Onsager's lower bound for Db²⁷⁺

The dubnium ion Db²⁷⁺ has 78 electrons and a fixed nucleus, with H = Σᵢ(−½∇ᵢ² − 105/rᵢ) + W (continuum, nonrelativistic, atomic units), where W sums 1/rᵢⱼ over 3003 pairs. Bound its lowest energy E by replacing W with a one-electron potential.

Bounds are rounded outwards (lower ones down, upper ones up). Gaps and percentages come from the printed numbers.

The Hartree–Fock determinant [Xe] 4f¹⁴ 5d¹⁰ ¹S gives E ≤ −34851. Its repulsion, 10875, is a spherical Hartree energy of 11383 less X = 508 for exchange and self-interaction. Dropping W leaves hydrogenic shells with 2, 8, 18, 32 and 18 electrons, so E ≥ −105²(2/2 + 8/8 + 18/18 + 32/32 + 18/50) = −48069.

Smear each electron into a unit cloud ∝ exp(−|x − xᵢ|²/s²). By Newton's theorem two clouds repel by at most 1/rᵢⱼ, and the 78 clouds minus any screening charge σ have positive Coulomb energy, a square that we drop. If σ is a sum of Gaussians with charges q and radii a,

W ≥ Σᵢu(rᵢ) − D,  u(r) = Σq erf(r/√(a² + s²))/r − 1/(√(2π)s),  D = ΣΣqq′/√(π(a² + a′²)).

The electrons are now independent, so E is at least the sum of the 78 lowest levels of −½∇² − 105/r + u, less D. One Gaussian, with q = 64.9, a = 0.17 and s = 0.045, makes u = 64.9 erf(r/√0.030925)/r − 1/(0.045√(2π)) and D = 64.9²/(0.17√(2π)) ≤ 9884.41. Sturm counts bound the levels from below, per electron: 1s² −5106.16, 2s² −986.88, 2p⁶ −982.34, 3s² −276.46, 3p⁶ −268.75, 3d¹⁰ −252.11, 4s² −106.52, 4p⁶ −100.96, 4d¹⁰ −88.95, 4f¹⁴ −68.14, 5s² −61.71, 5p⁶ −59.21, 5d¹⁰ −54.14, so E ≥ −26448.98 − 9884.41 ≥ −36334.

Mean radii run from 0.014 to 0.62, so let each electron take, at each r, the allowed s that makes u largest. Each row refits the parameters (the first four rows start from the later ones), and its gap is measured from −34851.

Gaussians in σ | total charge | allowed widths | E ≥ | gap | gap/X | seconds
1 | 64.9 | 0.045 | −36334 | 1483 | 2.92 | 1
4 | 78 | 0.036 | −35820 | 969 | 1.91 | 0.4
4 | 78.1 | 0.022, 0.069 | −35506 | 655 | 1.29 | 0.6
5 | 77.9 | 0.017, 0.038, 0.093 | −35427 | 576 | 1.13 | 0.7
1 | 63.6 | all | −36075 | 1224 | 2.41 | 0.3
2 | 72.9 | all | −35420 | 569 | 1.12 | 0.5
3 | 76.5 | all | −35355 | 504 | 0.992 | 1
4 | 77.7 | all | −35343 | 492 | 0.969 | 1
5 | 77.8 | all | −35342 | 491 | 0.967 | 2

Of the first row's gap, more Gaussians alone remove 35%, free widths alone 17%, and both 67%.

With the single width 0.036, (q, a) = (4.9, 0.043), (13.2, 0.081), (31.9, 0.2), (28, 0.47) gives D ≤ 10811.87 and, per electron, the lower bounds 1s² −5017.80, 2s² −932.79, 2p⁶ −919.49, 3s² −267.84, 3p⁶ −257.21, 3d¹⁰ −233.26, 4s² −96.78, 4p⁶ −91.17, 4d¹⁰ −79.54, 4f¹⁴ −62.54, 5s² −47.52, 5p⁶ −45.02, 5d¹⁰ −40.15, so E ≥ −25007.86 − 10811.87 ≥ −35820.

The last row's (q, a) = (1.5, 0.013), (4.7, 0.035), (13.5, 0.083), (32.3, 0.21), (25.8, 0.48) gives D ≤ 11232.14 (the unrounded sum of self-energies near 69.0, 252, 876, 1982, 553 and cross terms near 213, 272, 260, 90.9, 795, 805, 284, 2179, 807, 1795). At a few radii, with one term for each Gaussian and the smeared electron's self-energy last, adding the terms as rounded:

r | best s | u(r) | screened charge 105 − ru
0.01 | 0.010 | 92 + 142 + 181 + 173 + 61 − 40 = 609 | 98.9
0.02 | 0.013 | 66 + 130 + 178 + 173 + 61 − 31 = 577 | 93.5
0.05 | 0.021 | 29.9 + 86.2 + 159.6 + 169.5 + 60.4 − 19.0 = 486.6 | 80.7
0.1 | 0.034 | 15.0 + 46.8 + 119.5 + 159.5 + 59.6 − 11.7 = 388.7 | 66.1
0.2 | 0.058 | 7.5 + 23.5 + 67.1 + 130.1 + 56.9 − 6.9 = 278.2 | 49.4
0.5 | 0.14 | 3.00 + 9.40 + 27.00 + 64.27 + 43.48 − 2.85 = 144.30 | 32.9
1 | 0.35 | 1.50 + 4.70 + 13.50 + 32.28 + 25.35 − 1.14 = 76.19 | 28.8

Its lowest levels, beside those of the bare nucleus:

subshell | electrons | −105²/2n² | level ≥ | running sum
1s | 2 | −5513 | −4918.57 | −9837.14
2s | 2 | −1378 | −905.10 | −11647.34
2p | 6 | −1378 | −882.38 | −16941.62
3s | 2 | −613 | −261.00 | −17463.62
3p | 6 | −613 | −249.16 | −18958.58
3d | 10 | −613 | −226.47 | −21223.28
4s | 2 | −345 | −91.06 | −21405.40
4p | 6 | −345 | −85.23 | −21916.78
4d | 10 | −345 | −74.14 | −22658.18
4f | 14 | −345 | −58.62 | −23478.86
5s | 2 | −221 | −40.04 | −23558.94
5p | 6 | −221 | −37.42 | −23783.46
5d | 10 | −221 | −32.57 | −24109.16

So E ≥ −24109.16 − 11232.14 ≥ −35342, and the gap of 491 is 1.4% of the upper bound's size and 4.5% of the repulsion. Deleting each Gaussian in turn, without refitting, costs 64, 302, 1157, 2417 and 596.

Evaluating each step in the determinant splits the gap (uncertified):

source | first row | last row
smearing | 624 | 213
square: clouds about their mean | 370 | 273
square: that mean minus σ | 416 | 1
the rest: orbital relaxation, mesh and rounding | 73 | 4

The hole energy, u minus the potential of σ, stands in for exchange. Per electron:

orbital | ⟨r⟩ | s there | exchange | hole energy | ratio
1s | 0.014 | 0.011 | −37.1 | −57.0 | 1.5
2s | 0.060 | 0.024 | −15.7 | −27.3 | 1.7
2p | 0.050 | 0.021 | −15.7 | −30.2 | 1.9
3s | 0.15 | 0.046 | −8.25 | −14.9 | 1.8
3p | 0.14 | 0.044 | −8.12 | −15.7 | 1.9
3d | 0.12 | 0.039 | −8.00 | −16.6 | 2.1
4s | 0.31 | 0.085 | −4.55 | −8.28 | 1.8
4p | 0.30 | 0.082 | −4.40 | −8.45 | 1.9
4d | 0.29 | 0.079 | −4.15 | −8.57 | 2.1
4f | 0.27 | 0.074 | −3.74 | −8.63 | 2.3
5s | 0.58 | 0.17 | −2.18 | −4.21 | 1.9
5p | 0.60 | 0.18 | −2.02 | −4.16 | 2.1
5d | 0.62 | 0.19 | −1.68 | −3.99 | 2.4

Summed over the determinant's electrons, hole energies overshoot exchange by 40, 110, 145, 144 and 40 in shells n = 1, 2, 3, 4 and 5. The gap is 16 times the 5d orbital's binding energy, 31.3, far too coarse for ionization energies.